Exactly solvable pieces for the SU(4) Heisenberg model on a partly bond-decorated hexaboride net, J = (1, 2/3)

SU(4) spins, each with four colours, sit on the infinite hexaboride net with an extra site on each bond of one kind. Its 3D cell has nine sites (A1 to A6, B1 to B3), and B1(1,0,0) is B1 shifted by (1,0,0) cells. Each cell's 18 bonds form two symmetry classes:
class 1, J₁ = 1: A1–A2, A1–A4, A1–A5, A1–A6, A2–A3, A2–A4, A2–A6, A3–A4, A3–A5, A3–A6, A4–A5, A5–A6 (original bonds, making octahedra)
class 2, J₂ = 2/3: A1–B1(1,0,0), A2–B3(0,0,−1), A3–B1, A4–B2, A5–B3, A6–B2(0,1,0) (making three-site paths)
H = Σ J Pᵢⱼ counts each bond once, and Pᵢⱼ swaps two sites' colours. Bound the ground-state energy per site, e.

Decimal bounds are rounded outwards (lower ones down, upper ones up). Gaps and percentages come from the printed numbers.

Let pₖ be the mean of ⟨P⟩ over class k. The classes have 4/3 and 2/3 bonds per site, so e = (4/3)p₁ + (4/9)p₂. An operator inequality on a small piece, averaged over its symmetry copies, constrains p₁ and p₂ in any state. Minimizing e under such constraints gives a lower bound. A piece's sites are numbered as listed. The sum C of all swaps within a set equals Σ (column − row) over the boxes of its Young diagram, which has at most four rows, and subsets' diagrams combine by the Littlewood–Richardson rule. Diagrams are given by row lengths, in the order of the C terms.

Single bonds allow −1 ≤ p₁, p₂ ≤ 1, so e ≥ −16/9, with the optimum p = (−1, −1).

Stars.
(a) On the five-arm star {A1, A2, A4, A5, A6, B1(1,0,0)}, P₁₂+P₁₃+P₁₄+P₁₅+P₁₆ = C(1…6) − C(2…6) has minimum −3, at [2,2,1,1] [2,2,1] (C = −5, −2) and [3,1³] [3,1,1] (C = −3, 0), and next −2, for example at [3,2,1] [3,2] (C = 0, 2). Its bonds 1–2, 1–3, 1–4, 1–5 (class 1) and 1–6 (class 2) give 4p₁ + p₂ ≥ −3, which the last optimum's −5 violates.
By p₂ ≥ −1 and (a), e = (1/9)p₂ + (1/3)(4p₁ + p₂) ≥ −1/9 − 1 = −10/9, now at p = (−1/2, −1).

Simplices gain nothing, as p = (−1/2, −1) still satisfies the one inequality kept for these pieces: 3p₁ ≥ −3, from equal weights on the triangle {A1, A2, A6}.

Complete multipartite pieces.
(b) On the complete bipartite graph of 2 + 4 sites {A1, A3, A2, A4, A5, A6}, P₁₃+P₁₄+P₁₅+P₁₆+P₂₃+P₂₄+P₂₅+P₂₆ = C(1…6) − C(3…6) − C(1,2) has minimum −4, at [2,2,1,1] [2,2] [1,1] (C = −5, 0, −1), [3,1³] [3,1] [1,1] (C = −3, 2, −1), [2,2,1,1] [2,1,1] [2] (C = −5, −2, 1) and others, and next −3. Its eight bonds of class 1 give 8p₁ ≥ −4, which the last optimum's −4 just meets.
They gain nothing, as p = (−1/2, −1) still satisfies the one inequality kept for these pieces.

Pieces with weighted inner bonds.
(c) On the octahedron {A1, A3, A2, A5, A4, A6}, 3(P₃₅+P₃₆+P₄₅+P₄₆) + P₁₃+P₁₄+P₁₅+P₁₆+P₂₃+P₂₄+P₂₅+P₂₆ = C(1…6) + 2C(3…6) − 3C(5,6) − 3C(3,4) − C(1,2) has minimum −10, at [2,2,1,1] [1⁴] [1,1] [1,1] [1,1] (C = −5, −6, −1, −1, −1), [2,2,1,1] [2,2] [2] [2] [1,1] (C = −5, 0, 1, 1, −1), [3,1³] [1⁴] [1,1] [1,1] [2] (C = −3, −6, −1, −1, 1) and others, and next −8. Its twelve bonds of class 1, counted with their weights, give 20p₁ ≥ −10, which the last optimum's −10 just meets.
They gain nothing, as p = (−1/2, −1) still satisfies all 12 inequalities kept for these pieces. The others aren't listed here.

Trial states give upper bounds.
A group of n sites, antisymmetrized in n colours, has P = −1 inside. Between groups of n and m sites with s colours in common, ⟨P⟩ = s/(nm).
Colour {A1, A2, A3, A6} with 1,2,3,4, {A4, A5, B2, B3} with 1,2,3,4 and {B1} with 1, and repeat in every cell. Then p₁ = (6 × (−1) + 6 × 1/4)/12 = −3/8 and p₂ = (2 × (−1) + 4 × 1/4)/6 = −1/6, so e ≤ −31/54 < −0.5740.
Random colours have e = 4/9, and the trial state gains 55/54 on that.

Each row keeps the pieces above it, except in the last column. Gaps run from the exact fractions above to the −31/54 of the trial state, relative to that gain.
pieces added | inequalities kept for these pieces (the strongest for each left side) | e ≥ | gap | e ≥ from these and single bonds
single bonds | 4 | −1.7778 | 118% | −1.7778
stars | 6 | −1.1112 | 53% | −1.1112
simplices | 1 | −1.1112 | 53% | −1.7778
complete multipartite pieces | 1 | −1.1112 | 53% | −1.1112
pieces with weighted inner bonds | 12 | −1.1112 | 53% | −1.1112
The last column also rests on:
  for complete multipartite pieces, e = (4/9)p₂ + (1/6)(8p₁) ≥ −4/9 − 2/3 = −10/9
  for pieces with weighted inner bonds, e = (4/9)p₂ + (1/15)(20p₁) ≥ −4/9 − 2/3 = −10/9
Of the inequalities kept in all rows together, 16 aren't printed above, as no bound in the table needs them.

So −1.1112 ≤ e ≤ −0.5740. The trial state leaves slack 5/6 in p₂ ≥ −1 and 4/3 in (a). Multiplied by 1/9 and 1/3, that is 17% and 83% of the gap of 29/54. With e ≤ −31/54, single bonds and the lettered inequalities force −0.500 ≤ p₁ ≤ −0.097; p₂ ≤ 0.209. Separable pairs have p₁ ≥ 0, so there are entangled bonds in class 1.

With unweighted pieces alone, the bound depends on the number of colours as follows:
colours | inequalities that decide | e ≥
2 | 2p₂ ≥ −1 (two-arm star); 3p₁ ≥ 0 (triangle) | −2/9
3 | p₂ ≥ −1 (bond); 4p₁ + p₂ ≥ −2 (five-arm star) | −7/9
4 | p₂ ≥ −1 (bond); 4p₁ + p₂ ≥ −3 (five-arm star) | −10/9
5 | p₂ ≥ −1 (bond); 12p₁ ≥ −8 (octahedron) | −4/3
6 or 8 | p₁ ≥ −1 (bond); p₂ ≥ −1 (bond) | −16/9